Ground-state bootstrap of two coupled Kerr oscillators

Bosonic modes a and b have, with no cut-off on the number of quanta,
  H = a†²a² + 0.5b†²b² + (a†b†a + a†ab).
Bound its lowest eigenvalue E₀ on both sides.

Bounds, including derived ones, are rounded outwards (lower ones down, upper ones up). Widths, growth factors and percentages come from the printed numbers, and keep two significant digits.

H conserves a†a. Means are taken in a ground state, averaged over all phase rotations that fix H and complex conjugation, so they are real. The equations of motion are
  [a, H] = 2a†a² + b†a + ab
  [b, H] = b†b² + a†a
Stationarity, ⟨[O, H]⟩ = 0, gives
  O = b: ⟨b†b²⟩ + ⟨a†a⟩ = 0
  O = b²: 2⟨b†b³⟩ + 2⟨a†ab⟩ + ⟨b²⟩ = 0
  O = a†ab: ⟨a†b†ab²⟩ + ⟨a†²a²⟩ + ⟨a†a⟩ = 0
No operator lowers the ground energy, so ⟨O†[H, O]⟩ ≥ 0:
  O = a: −2⟨a†²a²⟩ − 2⟨a†ab⟩ ≥ 0
  O = a†: 2⟨a†²a²⟩ + 2⟨a†ab⟩ + 4⟨a†a⟩ + 2⟨b⟩ ≥ 0
  O = b: −⟨b†²b²⟩ − ⟨a†ab⟩ ≥ 0
  O = b†: ⟨b†²b²⟩ + ⟨a†ab⟩ + 2⟨b†b⟩ ≥ 0
  O = a†b: 2⟨a†²b†a²b⟩ − ⟨a†b†²ab²⟩ − ⟨a†²a²b⟩ + 2⟨a†b†ab²⟩ + 4⟨a†b†ab⟩ − ⟨b†²b²⟩ − 2⟨a†ab⟩ + 2⟨b†b²⟩ ≥ 0

For a short certificate, H equals −2.13 + v†Gv, where the positive pivots of G's Gaussian elimination show that it is a sum of squares:
  v = (b†b, a†a, b, b†, 1), G = [0.5, 0, −0.32, 0.32, −0.823; 0, 1, 0.761, 0.239, −0.5; −0.32, 0.761, 0.872, 0, 0.284; 0.32, 0.239, 0, 0.274, −0.604; −0.823, −0.5, 0.284, −0.604, 1.856], pivots ≈ 0.50, 1.0, 0.088, 0.0061, 0.029
So E₀ ≥ −2.13. With squares only, the optimum has ⟨(a†a − 1)(a†a − 2)⟩ = −0.16, which no whole number of quanta allows. Imposing the sign of such products, near the mean numbers that diagonalization gives for the Kerr modes and their total, closes 49% of its distance from the best upper bound found below.

By themselves, squares O†O with O above degree 2 add nothing, since their leading terms can't cancel. They count in the rows that impose both ⟨O†O⟩ ≥ 0 and ⟨O†[H, O]⟩ ≥ 0, which do not use the products. The table has the least and greatest ⟨H⟩ that the constraints allow, for all O up to a degree, from exactly checked semidefinite duals. The width between them is relative to 1.51, the best upper bound's gain over the best coherent state, whose energy is about −0.5.

constraints | free moments | lower | upper | width | seconds
squares only | 13 | −2.0750 | none | — | 0.03
squares and such products | 13 | −2.0416 | none | — | 0.06
both, degree 2 | 18 | −2.075 | −0.003 | 1.4 | 0.07
both, degree 3 | 31 | −2.0111 | −1.01 | 0.66 | 0.2
both, degree 4 | 47 | −2.00736152 | −2.0023 | 0.0034 | 0.7
both, degree 5 | 66 | −2.00736152 | −2.00736151 | 6.6×10⁻⁹ | 4

A trial state with 30 oscillator states a mode gives E₀ ≤ −2.00736151. With constraints left out at degree 4, and a looser tolerance that alone can cost up to 2×10⁻⁸, each bound's distance from the opposite end of the best interval, [−2.00736152, −2.00736151], grows by the factor in brackets:

restriction | lower | upper
O above degree 2 only annihilates | −2.068 (×6.1×10⁶) | −0.008 (×400)
O above degree 2 has at most one creation operator | −2.0073633 (×180) | −0.11 (×370)
no O above degree 2 mixes modes | −2.00736152 (×1.0) | −0.04 (×390)
⟨O†[H, O]⟩ ≥ 0 only to degree 3, stationarity kept | −2.00736152 (×1.0) | −1.39 (×120)
⟨O†O⟩ only to degree 3 | −2.00736154 (×3.0) | −1.83 (×35)

With ⟨H⟩ at most the trial state's energy, the constraints bound other means, beside uncertified values.

mean of | certified at degree 4 | an optimum with squares only
a†a | [1.99999, 2.00001] | 1.72
b†b | [1.77104, 1.77105] | 1.64
a†²a² | [1.99999, 2.00001] | 1.29
a†b†ab | [3.54208, 3.54209] | 2.83

The best coherent state, rounded to a = −1 and b = −1, gives E₀ ≤ −0.500. On the Fock states |2, 0⟩, |2, 1⟩, |2, 2⟩, |2, 3⟩, |2, 4⟩,
  H = [2, 2, 0, 0, 0; 2, 2, 2√2, 0, 0; 0, 2√2, 3, 2√3, 0; 0, 0, 2√3, 5, 4; 0, 0, 0, 4, 8],
and the vector (0.49, −0.96, 1, −0.65, 0.26) gives E₀ ≤ −1.957. The ratio ⟨a†²a²⟩/⟨a†a⟩² is in [0.4999, 0.5001], so the number distribution is narrower than Poisson's.